A stack of five layers of electrons

Fermions with the Coulomb interaction fill parallel planes, each with density 1/(πr_s²) and a neutralizing background in that plane, with no tunnelling. In Hartree units, we bound the ground-state energy per particle, ε, for d = 15, 40 and 100.

Layer | Height z | Charge | r_s | Flavours | Principal masses
1 | 0 | −1 | 50 | 2 | 2
2 | d | −1 | 30 | 1 | 2
3 | 2d | −1 | 30 | 2 | 5, 45
4 | 3d | −1 | 50 | 2 | 1, 2
5 | 4d | −1 | 50 | 2 | 1, 2

Bounds on ε are rounded outwards (lower ones down, upper ones up). Gaps and the trial's gain come from the printed numbers.

A layer with ν flavours has kinetic energy at least t = 1/(ν m r_s²), and its Fermi sea has the exchange energy −8/(3π√ν r_s), with m the masses' geometric mean and exchange reduced by the ellipse. From above, each layer is independently a sea, a polarized sea or a crystal (a polarized determinant of Gaussians on a triangular lattice). Let x be its share of the particles.

Layer | Share x | t | Exchange | Best state | Kinetic | Potential
1 | 9/77 | 0.000100 | −0.0120 | crystal | 0.000901 | −0.02119
2 | 25/77 | 0.000556 | −0.0283 | crystal | 0.00212 | −0.03502
3 | 25/77 | 0.0000370 | −0.0186 | crystal | 0.000890 | −0.03592
4 | 9/77 | 0.000141 | −0.0119 | crystal | 0.00114 | −0.02101
5 | 9/77 | 0.000141 | −0.0119 | crystal | 0.00114 | −0.02101
So Σxt = 0.000237 and ε ≤ −0.0290.

From below (Onsager, Lieb–Narnhofer), smear each charge of layer i, and its background, over a ball of radius Rᵢ, and let zᵢⱼ be the layers' distances. By Newton's theorem that can only lower repulsion. The smeared energy is positive, once the self-energies 3x/(5R) are added. A sheet's potential is −2πn|z|, so unsmearing the backgrounds costs xᵢ⟨|zᵢⱼ + h − h′| − zᵢⱼ⟩/r_s,j² for each ordered pair of layers, h and h′ being heights in their balls. Within a layer that's 18xR/(35r_s²). For hollow shells 3/5 and 18/35 become 1/2 and 2/3.

d = 15 | 1 | 2 | 3 | 4 | 5
R | 29 | 24 | 23 | 27 | 33
R/r_s | 0.58 | 0.80 | 0.77 | 0.54 | 0.66
self-energy | 0.002418 | 0.008117 | 0.008470 | 0.002597 | 0.002125
own background | 0.000697 | 0.004453 | 0.004267 | 0.000649 | 0.000793
The overlap 2–3 (24 + 23 > 15) costs 0.001758, 1–2 (29 + 24 > 15) costs 0.000904, 3–4 (23 + 27 > 15) costs 0.000766, 4–5 (27 + 33 > 15) costs 0.000448 and 3–5 (23 + 33 > 30) costs 0.000141. The remaining overlaps 1–3, 1–4, 1–5, 2–4 and 2–5 together cost 0.000157. So ε ≥ 0.000237 − 0.023727 − 0.010859 − 0.004174, which certifies −0.0386.

d = 40 | 1 | 2 | 3 | 4 | 5
R | 42 | 30 | 30 | 40 | 46
R/r_s | 0.84 | 1.0 | 1.0 | 0.80 | 0.92
self-energy | 0.001670 | 0.006494 | 0.006494 | 0.001753 | 0.001525
own background | 0.001010 | 0.005566 | 0.005566 | 0.000962 | 0.001106
The overlap 1–2 (42 + 30 > 40) costs 0.000147, 4–5 (40 + 46 > 40) costs 0.000143, 3–4 (30 + 40 > 40) costs 0.000119 and 2–3 (30 + 30 > 40) costs 0.000084. So ε ≥ 0.000237 − 0.017936 − 0.014210 − 0.000493, which certifies −0.0325.

d = 100 | 1 | 2 | 3 | 4 | 5
R | 54 | 32 | 32 | 54 | 54
R/r_s | 1.1 | 1.1 | 1.1 | 1.1 | 1.1
self-energy | 0.001299 | 0.006088 | 0.006088 | 0.001299 | 0.001299
own background | 0.001298 | 0.005937 | 0.005937 | 0.001298 | 0.001298
The overlap 4–5 costs less than 0.000001. So ε ≥ 0.000237 − 0.016073 − 0.015768 − 0.000001, which certifies −0.0317.

ε ≥ | d = 15 | d = 40 | d = 100
equal shells | −0.0408 (R = 19.9) | −0.0343 (R = 27) | −0.0337 (R = 30)
unequal shells | −0.0404 | −0.0337 | −0.0329
unequal balls | −0.0386 | −0.0325 | −0.0317
best gap/0.0292, the trial's gain over Σxt | 33% | 12% | 9.2%